Sums of squares for a spin-½ chain with XXZ, ZXX, XZ and ZX terms

Each site n ∈ ℤ has a spin ½, with Pauli matrices Xₙ, Yₙ, Zₙ, and

H = Σₙ [−XₙXₙ₊₁Zₙ₊₂ − ZₙXₙ₊₁Xₙ₊₂ − 0.25 (XₙZₙ₊₁ + ZₙXₙ₊₁)].

Bound the ground-state energy per site, e, by writing H as a constant plus squares.

Bounds are rounded outwards (lower ones down, upper ones up), but values after ≈ are rounded to the nearest. Gaps come from the printed numbers.

Term by term, e ≥ −2.5. Anticommuting terms do better, with a term shared among its translates where that helps: (−0.5X₁X₂Z₃ − 0.25X₁Z₂ − 0.5X₂X₃Z₄)² = 0.5625 and (−0.5Z₁X₂X₃ − 0.5Z₂X₃X₄ − 0.25Z₃X₄)² = 0.5625, so e ≥ −0.75 − 0.75 = −1.5.

A square A†A has a nonnegative mean, and a Pauli string's lies in [−1, 1]. Write ≃ for equality once summed over translates.
A = 6 − 2X₃Z₄ − 3X₁X₂Z₃ − 2X₂X₃Z₄ − 3X₃X₄Z₅ has A†A = 62 + 8X₂ − 24X₃Z₄ − 36X₁X₂Z₃ − 24X₂X₃Z₄ − 36X₃X₄Z₅ ≃ 62 + 8X₁ − 24X₁Z₂ − 96X₁X₂Z₃.
B = 8 − X₃ − 3Z₂X₃ − 4Z₁X₂X₃ − 2Z₂X₃X₄ − 4Z₃X₄X₅ has B†B = 110 + 6Z₂ − 16X₃ + 12X₄ + 8Z₁X₂ − 48Z₂X₃ + 4Z₂X₄ − 64Z₁X₂X₃ − 32Z₂X₃X₄ − 64Z₃X₄X₅ ≃ 110 − 4X₁ + 6Z₁ − 40Z₁X₂ + 4Z₁X₃ − 160Z₁X₂X₃.
The summand of H is then ≃ (1/96) A†A + (1/160) B†B − 4/3 − (7/120) X₁ − (3/80) Z₁ − (1/40) Z₁X₃, so e ≥ −4/3 − 7/120 − 3/80 − 1/40 = −349/240 ≈ −1.4542.

A better choice:
C = 12 − 3X₃ − 2X₂Z₃ − 2X₃Z₄ − X₁Z₃ − 4X₁X₂Z₃ − 4X₂X₃Z₄ − 5X₃X₄Z₅ has C†C = 219 + 16X₁ + 24X₂ − 72X₃ + 12Z₄ + 4X₁X₂ − 48X₂Z₃ − 48X₃Z₄ + 30X₄Z₅ − 24X₁Z₃ + 24X₂Z₄ − 96X₁X₂Z₃ − 96X₂X₃Z₄ − 120X₃X₄Z₅ ≃ 219 − 32X₁ + 12Z₁ + 4X₁X₂ − 66X₁Z₂ − 312X₁X₂Z₃.
D = 11 − Z₃ − X₂X₃ − 2Z₂X₃ − 2Z₃X₄ − 6Z₁X₂X₃ − 5Z₂X₃X₄ − 5Z₃X₄X₅ has D†D = 217 + 12Z₁ − 22Z₃ + 24X₄ + 20X₅ − 22X₂X₃ − 44Z₂X₃ − 44Z₃X₄ + 10X₄X₅ − 132Z₁X₂X₃ − 110Z₂X₃X₄ − 110Z₃X₄X₅ ≃ 217 + 44X₁ − 10Z₁ − 12X₁X₂ − 88Z₁X₂ − 352Z₁X₂X₃.
E = Z₃ − X₂Z₃ − X₁Z₃ + X₁X₂Z₃ has E†E = 4 − 4X₁ − 4X₂ + 4X₁X₂ ≃ 4 − 8X₁ + 4X₁X₂.
The summand of H is then ≃ 0.00321 C†C + 0.00284 D†D + 0.003 E†E − 1.33127 + 0.00176 X₁ − 0.01012 Z₁ + 0.00924 X₁X₂ − 0.03814 X₁Z₂ − 0.00008 Z₁X₂ + 0.00152 X₁X₂Z₃ − 0.00032 Z₁X₂X₃, so e ≥ −1.39245, after subtracting the sizes of the leftover strings.

Matrix-product states of bond dimension χ give e ≤ −1.171 (χ = 2), −1.217 (χ = 4) and −1.222 (χ = 8 to 32). From its unrounded means, the best has ⟨C†C⟩ = 18.7, ⟨D†D⟩ = 23 and ⟨E†E⟩ = 0.17. With their weights these contribute 0.060 + 0.065 + 0.001 = 0.126 to its excess of about 0.170 over −1.39245, and the leftover strings the rest. The best product state found has −1.008, which puts the correlation energy at about 0.214. Gaps to −1.222 below are fractions of that.

A semidefinite program finds the best squares built from all strings, of limited length, in a window of sites, with leftover terms of H bounded by their size:

most factors | most sites spanned | window | strings | e ≥ | gap | time
1 | 1 | 4 | 13 | −2.5 | 597% | 0.01 s
1 | 1 | 12 | 37 | −2.5 | 597% | 0.02 s
2 | 2 | 4 | 40 | −1.514 | 136% | 0.03 s
2 | 2 | 10 | 112 | −1.490 | 125% | 0.4 s
2 | 3 | 6 | 100 | −1.338 | 54% | 0.3 s
3 | 3 | 4 | 112 | −1.458 | 110% | 0.2 s
3 | 3 | 6 | 208 | −1.289 | 31% | 2 s
2 | 3 | 10 | 184 | −1.317 | 44% | 3 s

So −1.289 ≤ e ≤ −1.222. The lower bound comes from the row (3, 3, 6), by a separate certificate that is not printed. The row (2, 3, 6) falls from −1.338 to −1.452 when the squares may not use Xₙ anywhere, −1.379 without ZₙXₙ₊₁, −1.379 without XₙZₙ₊₁, −1.375 without XₙZₙ₊₂, −1.375 without ZₙXₙ₊₂, −1.356 without YₙZₙ₊₁, −1.356 without ZₙYₙ₊₁ and −1.342 without XₙXₙ₊₁. Other strings, which it uses no more than these, were not tested.

uncertified mean | best row's optimum | trial state
XₙXₙ₊₁Zₙ₊₂ | 0.540 | 0.488
ZₙXₙ₊₁Xₙ₊₂ | 0.540 | 0.488
XₙZₙ₊₁ | 0.420 | 0.492
ZₙXₙ₊₁ | 0.420 | 0.492
Xₙ | 0.526 | 0.688
Zₙ | 0.224 | 0.408
XₙXₙ₊₁ | 0.224 | 0.419